Two-dimensional H in an anisotropic trap: a moment bootstrap for the energy, and which identities to add

An electron moves in the xz plane at distance r from a charge 1 fixed at the origin, and at distance ρ from the z axis. A harmonic trap centred on the origin has frequency 3 along z and 0.8 across. E is the ground-state energy. In atomic units
  H = −∇²/2 + V, with V = −1/r + 8ρ²/25 + 9z²/2.
A large variational calculation gives E ≈ −1.40997 (computed). The task is to prove a lower bound without a basis set.

The configurations are 0 ≤ ρ ≤ r, and V = −1/r + 9r²/2 − 209ρ²/50. The lowest state is unique and has no nodes, so it is a function of r and ρ². With Δ = ∇², off the axis,
  |∇r|² = 1, |∇ρ|² = 1, ∇r·∇ρ = ρ/r, Δr = 1/r, Δρ = 0.

Let ψ be the lowest state, ⟨X⟩ the mean of X with weight |ψ|², and g = ∇ ln ψ. For any function f, ⟨f(H − E)⟩ = 0, which after integrating by parts reads
  ⟨f|g|²/2 + f(V − E) − Δf/4⟩ = 0.
For any vector field Y, integrating by parts gives
  ⟨Y·g + div Y/2⟩ = 0,
where div(h∇v) = ∇h·∇v + hΔv. Here Y and ∇f must stay bounded near the charges, have no jumps, and grow at most like a power, so that no boundary term is left. The bootstrap keeps a few of these identities, forgets that they come from a wave function, and allows any probability distribution of the configuration and of g that satisfies them. The bound is the lowest energy of any allowed distribution. An identity that this distribution already satisfies can't improve it alone. One that it violates may not either, if other distributions tie with it. To prove a bound, add the identities with multipliers, so that f and Y become sums, and κ multiplies the virial theorem, ⟨|g|²/2 − V′/2⟩ = 0, where V′ is the derivative of V with respect to a dilation, which multiplies each term by its degree in length. Completing the square in g gives
  ⟨f(V − E) − κV′/2 − Δf/4 + div Y/2 − |Y|²/(2(f + κ))⟩ ≤ 0, provided that f ≥ 0 and f + κ ≥ 0.
So if the function in these brackets is nowhere negative with E₀ in place of E, then (E − E₀)⟨f⟩ ≥ 0, and E ≥ E₀. “Proved” means that this was verified rigorously for all configurations by Bernstein subdivision. Proved bounds are rounded down, and the gaps and their percentages come from the bounds and E as printed. Limits are for ε → 0⁺, and a vanishing probability can still add to a mean that is large there. The distributions are rounded, so they meet even the kept identities only to within about 3% of their terms.

Each round scans a list of 17 simple identities for single additions, taking each f with its matching Y. It also looks for groups, by adding all the identities up to some degree and, if they gain, dropping the least useful in turn. It sets aside additions that gain too little, are numerically doubtful, or would bring more than 6 new identities or 17 in all. Of the rest it keeps the one with the largest estimate of ln(old gap/new gap)/(n + 1), even if another has a better bound. Here n is the number of identities added, and the gap is to the computed E. Any other additions shown are picked afterwards, and only if their bounds are worse and don't nearly tie. The tests on the distributions also come afterwards, and play no part in the choice.

Start with (1) and (2):
  (1) f = 1: ⟨|g|²⟩/2 − ⟨1/r⟩ + 9⟨r²⟩/2 − 209⟨ρ²⟩/50 − E = 0.
  (2) Y = ∇r: ⟨∇r·g⟩ + ⟨1/r⟩/2 = 0.
With f = 1 and Y = 2.02∇r, E ≥ −1.99 is proved, which leaves a gap of 0.58 to the computed E.
The allowed distribution with the lowest energy is about this one (computed), which no wave function has:
  probability 1 at r = 0.248, ρ = 0.248 (perpendicular to the axis), with g = −2.02∇r

Round 1. Some of the candidate identities, tested on this distribution with E = −1.99:
  (3) The virial theorem, from ⟨[H, G]⟩ = 0 for the generator G of dilations: ⟨|g|²⟩/2 − ⟨1/r⟩/2 − 9⟨r²⟩/2 + 209⟨ρ²⟩/50 = 0.
    Here the left side is 2.04 − 2.02 − 0.28 + 0.26 ≈ 0.00.
  (4) Y = r∇r: ⟨r∇r·g⟩ + 1 = 0.
    Here the left side is −0.50 + 1.00 ≈ 0.50.
  (5) Y = ρ∇ρ: ⟨ρ∇ρ·g⟩ + 1/2 = 0.
    Here the left side is −0.501 + 0.500 ≈ −0.001.
  (6) f = r: ⟨r|g|²⟩/2 − ⟨1/r⟩/4 − 1 + 9⟨r³⟩/2 − 209⟨rρ²⟩/50 − E⟨r⟩ = 0.
    Here the left side is 0.51 − 1.01 − 1.00 + 0.07 − 0.06 + 0.49 ≈ −1.00.
Adding identities to those kept so far would give (computed):
  (3): no gain (meaning under about 1% of what is left to gain)
  (4): E ≥ −1.92
  (5): no gain
  (4) and (6): E ≥ −1.92
  (4) and (5): E ≥ −1.61
Keep (4) and (5). With f = 1 and Y = (2 + 1.1r)∇r − 0.81ρ∇ρ, E ≥ −1.62 is proved, which leaves a gap of 0.21.
The allowed distribution with the lowest energy is about this one (computed), which no wave function has:
  probability 0.79 at r = 0.275, ρ = 0 (along the axis), with g = −2.3∇r
  probability 0.21 at r = 1.04, ρ = 1.04 (perpendicular to the axis), with g = −3.14∇r + 0.84∇ρ
  probability 1.5ε at r = ε, ρ = 0 (at the origin, along the axis), with g = −2∇r

Round 2. Some of the candidate identities, tested on this distribution with E = −1.62:
  (6) as above.
    Here the left side is 1.15 − 1.14 − 1.00 + 1.14 − 0.99 + 0.71 ≈ −0.13.
  (7) Y = rρ∇ρ: ⟨rρ∇ρ·g⟩ + ⟨r⟩/2 + ⟨ρ²/r⟩/2 = 0.
    Here the left side is −0.522 + 0.218 + 0.109 ≈ −0.195.
  (8) f = r²: ⟨r²|g|²⟩/2 − 1 − ⟨r⟩ + 9⟨r⁴⟩/2 − 209⟨r²ρ²⟩/50 − E⟨r²⟩ = 0.
    Here the left side is 0.76 − 1.00 − 0.44 + 1.13 − 1.03 + 0.46 ≈ −0.12.
  (9) Y = r²∇r: ⟨r²∇r·g⟩ + 3⟨r⟩/2 = 0.
    Here the left side is −0.660 + 0.653 ≈ −0.007.
  (3) as above.
    Here the left side is 2.65 − 2.29 − 1.29 + 0.95 ≈ 0.02.
Adding identities to those kept so far would give (computed):
  (6): no gain
  (3): no gain
  (3), (6), (7), (8) and (9): E ≥ −1.414
Keep (3), (6), (7), (8) and (9). Leaving one of them out would give, for example (computed):
  (6), (7), (8) and (9) alone: E ≥ −1.425
  (3), (6), (7) and (8) alone: E ≥ −1.534
With f = 1 + 0.453r + 0.044r², Y = (2.3978 + 1.7297r + 1.98r²)∇r + (−0.408ρ − 1.71rρ)∇ρ and κ = 0.17, E ≥ −1.414 is proved, which leaves a gap of 0.0040.
The allowed distribution with the lowest energy is about this one (computed), which no wave function has:
  probability 0.316 at r = 0.65, ρ = 0.65 (perpendicular to the axis), with g = −2.94∇r + 0.67∇ρ
  probability 0.28 at r = 0.12, ρ = 0 (along the axis), with g = −2.15∇r
  probability 0.23 at r = 0.455, ρ = 0 (along the axis), with g = −2.6∇r
  probability 0.13 at r = 0.1, ρ = 0.1 (perpendicular to the axis), with g = −2.13∇r + 0.048∇ρ
  probability 0.044 at r = 1, ρ = 0 (along the axis), with g = −3.66∇r

Round 3. Some of the candidate identities, tested on this distribution with E = −1.414:
  (10) f = ρ²: ⟨ρ²|g|²⟩/2 − 1/2 − ⟨ρ²/r⟩ + 9⟨r²ρ²⟩/2 − 209⟨ρ⁴⟩/50 − E⟨ρ²⟩ = 0.
    Here the left side is 0.347 − 0.500 − 0.218 + 0.254 − 0.236 + 0.191 ≈ −0.162.
  (11) Y = ρ²∇r: ⟨ρ²∇r·g⟩ + 3⟨ρ²/r⟩/2 = 0.
    Here the left side is −0.306 + 0.328 ≈ 0.022.
  (12) Y = r²ρ∇ρ: ⟨r²ρ∇ρ·g⟩ + ⟨r²⟩/2 + ⟨ρ²⟩ = 0.
    Here the left side is −0.197 + 0.115 + 0.135 ≈ 0.053.
  (13) Y = rρ²∇r: ⟨rρ²∇r·g⟩ + 2⟨ρ²⟩ = 0.
    Here the left side is −0.197 + 0.270 ≈ 0.073.
Adding identities to those kept so far would give (computed):
  (10) and (11): E ≥ −1.4125
  (12): E ≥ −1.4117
  (13): E ≥ −1.4124
Keep (12). With f = 1 + 0.3668r + 0.073r², Y = (2.3284 + 1.599r + 1.93r²)∇r + (−0.4062ρ − 1.676rρ + 0.058r²ρ)∇ρ and κ = 0.145, E ≥ −1.41172 is proved, which leaves a gap of 0.0018.

Round 4. Some of the candidate identities:
  (14) f = rρ²: ⟨rρ²|g|²⟩/2 − ⟨r⟩/2 − 5⟨ρ²/r⟩/4 − ⟨ρ²⟩ + 9⟨r³ρ²⟩/2 − 209⟨rρ⁴⟩/50 − E⟨rρ²⟩ = 0.
  (15) Y = ρ³∇ρ: ⟨ρ³∇ρ·g⟩ + 3⟨ρ²⟩/2 = 0.
  (16) f = r³: ⟨r³|g|²⟩/2 − 9⟨r⟩/4 − ⟨r²⟩ + 9⟨r⁵⟩/2 − 209⟨r³ρ²⟩/50 − E⟨r³⟩ = 0.
  (17) Y = r³∇r: ⟨r³∇r·g⟩ + 2⟨r²⟩ = 0.
Adding identities to those kept so far would give (computed):
  (10) and (11): E ≥ −1.41155
  (10), (11), (14) and (15): E ≥ −1.41105
  (16) and (17): E ≥ −1.41158
  (13): no gain
  (11): no gain
Keep (10), (11), (14) and (15). Leaving one of them out would give, for example (computed):
  (10), (11) and (14) alone: E ≥ −1.41134
  (10), (11) and (15) alone: E ≥ −1.41138
With f = 1 + 0.375r + 0.073r² − 0.041ρ² + 0.003rρ², Y = (2.33051 + 1.6891r + 1.92r² − 0.4ρ²)∇r + (−0.5939ρ − 1.317rρ + 0.14r²ρ − 0.09ρ³)∇ρ and κ = 0.143, E ≥ −1.41109 is proved, which leaves a gap of 0.0011.
One more round was tried, but did not end in a better proved bound.

With 14 identities, the gap is 0.19% of the first one.